Lowest level of a polyomino of 16 squares with free and hard walls

· · A B ·
C D E F ·
G H I J K
L M N O ·
· P · · ·

In the union of these 16 unit squares, a particle has the energy ∫|∇ψ|² + ∮αψ², so that ∂ψ/∂n + αψ = 0 on the boundary. Here α = ∞ (hard, ψ = 0) along the left of CGL, the left of P and the right of O; and α = 0 (free, or Neumann) on every other wall. Bound the lowest eigenvalue λ, in the continuum. Where is the coarse lower bound's slack?

Bounds are rounded outwards (lower ones down, upper ones up). Gaps come from the printed bounds.

Along a straight run of squares, the energy per unit probability is at least the lowest level of an interval with the same length and end coefficients.

direction | runs | length | α at the ends | level ≥
along x | AB | 2 | 0, 0 | 0
along x | CDEF | 4 | 0, ∞ | 0.154
along x | GHIJK | 5 | 0, ∞ | 0.098
along x | LMNO | 4 | ∞, ∞ | 0.616
along x | P | 1 | 0, ∞ | 2.467
along y | AEIN, BFJO, DHMP | 4 | 0, 0 | 0
along y | CGL | 3 | 0, 0 | 0
along y | K | 1 | 0, 0 | 0

No square's two runs are cheaper than A's, so slicing gives only λ ≥ 0.

From above, try a piecewise bilinear ψ with these corner values:

 ·  · 17 17 18  ·
 0  6 13 15 16  ·
 0  5  9 10  9  4
 0  3  6  6  0  6
 0  0  3  4  0  ·
 ·  0  1  ·  ·  ·

Summed over A to P, ∫|∇ψ|² = (64 + 30 + 184 + 228 + 136 + 220 + 106 + 112 + 76 + 352 + 196 + 36 + 108 + 40 + 160 + 34)/6 = 347 and ∫ψ² = (8680 + 9816 + 364 + 2562 + 5038 + 5734 + 196 + 1246 + 2200 + 1576 + 880 + 36 + 378 + 832 + 304 + 52)/36 = 6649/6. So λ ≤ 2082/6649 ≤ 0.3132.

Hersch's method gives each shared edge its own number p, and adds p∫ψ² over that edge to the energy on one side and −p∫ψ² on the other, which changes nothing in total. Each square then separates into intervals with these Robin coefficients at their ends (α at walls), and λ is at least the lowest square's level. The table gives each interval's two coefficients and its ground state, with rounded constants and coordinates measured within the square, and adds up the exact levels, each rounded down.

square | x ends: ground state | y ends: ground state | level ≥
A | (0, −0.07): cosh(0.268x) | (0.31, 0): cos(0.530(1−y)) | −0.072 + 0.280 = 0.208
B | (0.07, 0): cos(0.262(1−x)) | (0.15, 0): cos(0.378(1−y)) | 0.068 + 0.142 = 0.210
C | (∞, −0.98): sin(0.244x) | (0.17, 0): cos(0.401(1−y)) | 0.059 + 0.160 = 0.219
D | (0.98, −0.51): sinh(0.161x + 0.17) | (0.26, 0): cos(0.489(1−y)) | −0.026 + 0.238 = 0.212
E | (0.51, −0.11): cos(0.550x − 0.75) | (0.32, −0.31): sinh(0.298y + 1.7) | 0.302 − 0.089 = 0.213
F | (0.11, 0): cos(0.326(1−x)) | (0.3, −0.15): cos(0.316y − 0.76) | 0.106 + 0.099 = 0.205
G | (∞, −0.99): sin(0.173x) | (0.45, −0.17): cos(0.431y − 0.81) | 0.029 + 0.185 = 0.214
H | (0.99, −0.36): sin(0.475x + 0.45) | (0.33, −0.26): sinh(0.124y + 0.40) | 0.225 − 0.016 = 0.209
I | (0.36, −0.06): cos(0.503x − 0.62) | (0.41, −0.32): sinh(0.200y + 0.53) | 0.252 − 0.041 = 0.211
J | (0.06, −0.23): cosh(0.441x + 0.14) | (1.19, −0.3): sin(0.639y + 0.49) | −0.195 + 0.408 = 0.213
K | (0.23, 0): cos(0.462(1−x)) | (0, 0): 1 | 0.213
L | (∞, −0.74): sin(0.861x) | (0, −0.45): cosh(0.725y) | 0.740 − 0.527 = 0.213
M | (0.74, −0.56): sinh(0.470x + 0.75) | (1.36, −0.33): sin(0.655y + 0.45) | −0.222 + 0.429 = 0.207
N | (0.56, 0.19): cos(0.824x − 0.60) | (0, −0.41): cosh(0.687y) | 0.678 − 0.473 = 0.205
O | (−0.19, ∞): sin(1.44(1−x)) | (0, −1.19): cosh(1.36y) | 2.072 − 1.846 = 0.226
P | (∞, 0): sin(πx/2) | (0, −1.36): cosh(1.50y) | 2.467 − 2.256 = 0.211

Hence λ ≥ 0.205, set by F and N. Subdividing tightens this. Each row below uses the optimal p on its grid for the lower bound, and Rayleigh–Ritz with piecewise biquadratic functions for the upper one. Graded parts grow as 1:3:5:… from both ends.

parts per side | numbers p | functions | lower | upper | gap/upper | time
1 | 22 | 72 | 0.210 | 0.278 | 24% | 8 ms
2 equal | 108 | 274 | 0.227 | 0.270 | 16% | 20 ms
4 graded | 472 | 1062 | 0.243 | 0.262 | 7.3% | 50 ms
8 graded | 1968 | 4174 | 0.2507 | 0.2584 | 3.0% | 0.2 s
16 graded | 8032 | 16542 | 0.2540 | 0.2573 | 1.3% | 0.9 s

With undivided squares, the best p makes all 16 levels equal, and their Lagrange multipliers act as probabilities. On the best trial state the 16 inequalities have a total slack of 0.2573 − 0.210 ≈ 0.047. The shares, uncertified, are:

square | multiplier | trial probability | slack
B | 19.6% | 22.4% | 0.7%
A | 17.9% | 20.3% | 2.4%
F | 14.7% | 14.6% | 6.4%
E | 10.9% | 12.0% | 2.2%
I | 5.6% | 5.7% | 1.4%
J | 7.3% | 5.5% | 31.9%
K | 10.0% | 5.3% | 33.0%
D | 4.3% | 5.2% | 1.9%
H | 2.8% | 2.9% | 0.6%
N | 2.9% | 2.3% | 1.8%
M | 1.2% | 1.1% | 2.6%
O | 1.4% | 1.0% | 12.1%
C | 0.6% | 0.8% | 0.1%
G | 0.4% | 0.5% | 0.1%
L | 0.2% | 0.2% | 2.0%
P | 0.2% | 0.2% | 0.8%